Barta's bound for the Heisenberg model on a ring of 14 with third-neighbour bonds

For 14 spins 1/2, H = Σ Sᵢ·Sⱼ over 28 bonds: the path 1–2–…–14, 1–4, 1–12, 1–14, 2–5, 2–13, 3–6, 3–14, 4–7, 5–8, 6–9, 7–10, 8–11, 9–12, 10–13, 11–14. Bound the lowest energy E with total Sᶻ = 0, and the step from E to the lowest energy with Sᶻ = 1.

Bounds are rounded outwards (lower ones down, upper ones up) unless marked “about”. Errors and the step's range come from the printed bounds.

Rotating the sublattice {1,3,5,7,9,11,13} by π about z (Marshall) makes every exchange element −1/2, so E ≥ min Hψ/ψ for any ψ > 0 on the 3432 configurations with 7 spins down. By Lieb–Mattis the ground state has spin (7 − 7)/2 = 0, so E is its energy. If a counts antiparallel bonds, ψ = 1 has Hψ/ψ = 7 − a. As a is at most 28 and averages 28×2×7×7/(14×13) = 196/13, −21 ≤ E ≤ −8.076.

Take ψ = tᵃ with t = 1.26. Exchanging an antiparallel bond's spins adds −½t^(the change in a) to the diagonal energy. The worst configuration at each a:
a | configurations | down spins of the worst | Hψ/ψ
28 | 2 | {1,3,5,7,9,11,13} | −7 − ½(28t⁻⁶) ≥ −10.499
22 | 56 | {1,2,4,6,8,10,12} | −4 − ½(t⁶ + 5t⁻² + 8t⁻⁴ + 8t⁻⁶) ≥ −10.163
20 | 126 | {1,2,4,6,8,10,11} | −3 − ½(4t² + 2 + 4t⁻² + 8t⁻⁴ + 2t⁻⁶) ≥ −10.272
18 | 420 | {1,2,3,6,8,10,11} | −2 − ½(3t² + 6 + 9t⁻²) ≥ −10.216
16 | 1106 | {1,2,3,7,8,10,11} | −1 − ½(8t² + 4 + 4t⁻²) ≥ −10.611
14 | 1120 | {1,2,4,5,8,10,11} | −½(t⁶ + 8t² + 4 + t⁻²) ≥ −10.667
12 | 504 | {1,2,4,5,8,9,12} | 1 − ½(t⁶ + 2t⁴ + 9t²) ≥ −10.666
10 | 84 | {1…5,7,8} | 2 − ½(t⁶ + 4t⁴ + 3t² + 2) ≥ −8.424
8 | 14 | {1…7} | 3 − ½(2t⁶ + 4t⁴ + 2t²) ≥ −7.631
So E ≥ −10.667. Raising t worsens the row a = 14, and lowering it a = 28. Numerically, those values of a hold 6.2% and 20% of the true state's weight.

For comparison, H is the sum of the stars of 4 bonds around {1,3,5,7,9,11,13}, with the minima −(4 + 2)/4, so E ≥ −7×1.5 = −10.5.

The eigenvector certifies −9.92889 ≤ E ≤ −9.92888. Barta's and Rayleigh's bounds, each optimized, with parameters counted after symmetry and errors relative to that upper end:
  tᵃ (1 parameter): −10.578 (6.5%) and −9.793 (1.4%)
  a factor per bond (2 parameters): −10.577 (6.5%) and −9.793 (1.4%)
  + pairs at distance 2 (5 parameters): −10.322 (4.0%) and −9.854 (0.75%)
  + all pairs (6 parameters): −10.299 (3.7%) and −9.855 (0.74%)
Rayleigh's best t is about 1.300, and at its unrounded value Barta's bound is about −11.9.

With 6 spins down, such functions give [−9.707, −9.272]. So by them alone the singlet–triplet gap lies between −9.707 + 9.855 = 0.148 and −9.272 + 10.299 = 1.027. That sector's eigenvector certifies [−9.29463, −9.29462], and the two eigenvectors narrow the difference to [0.63425, 0.63427].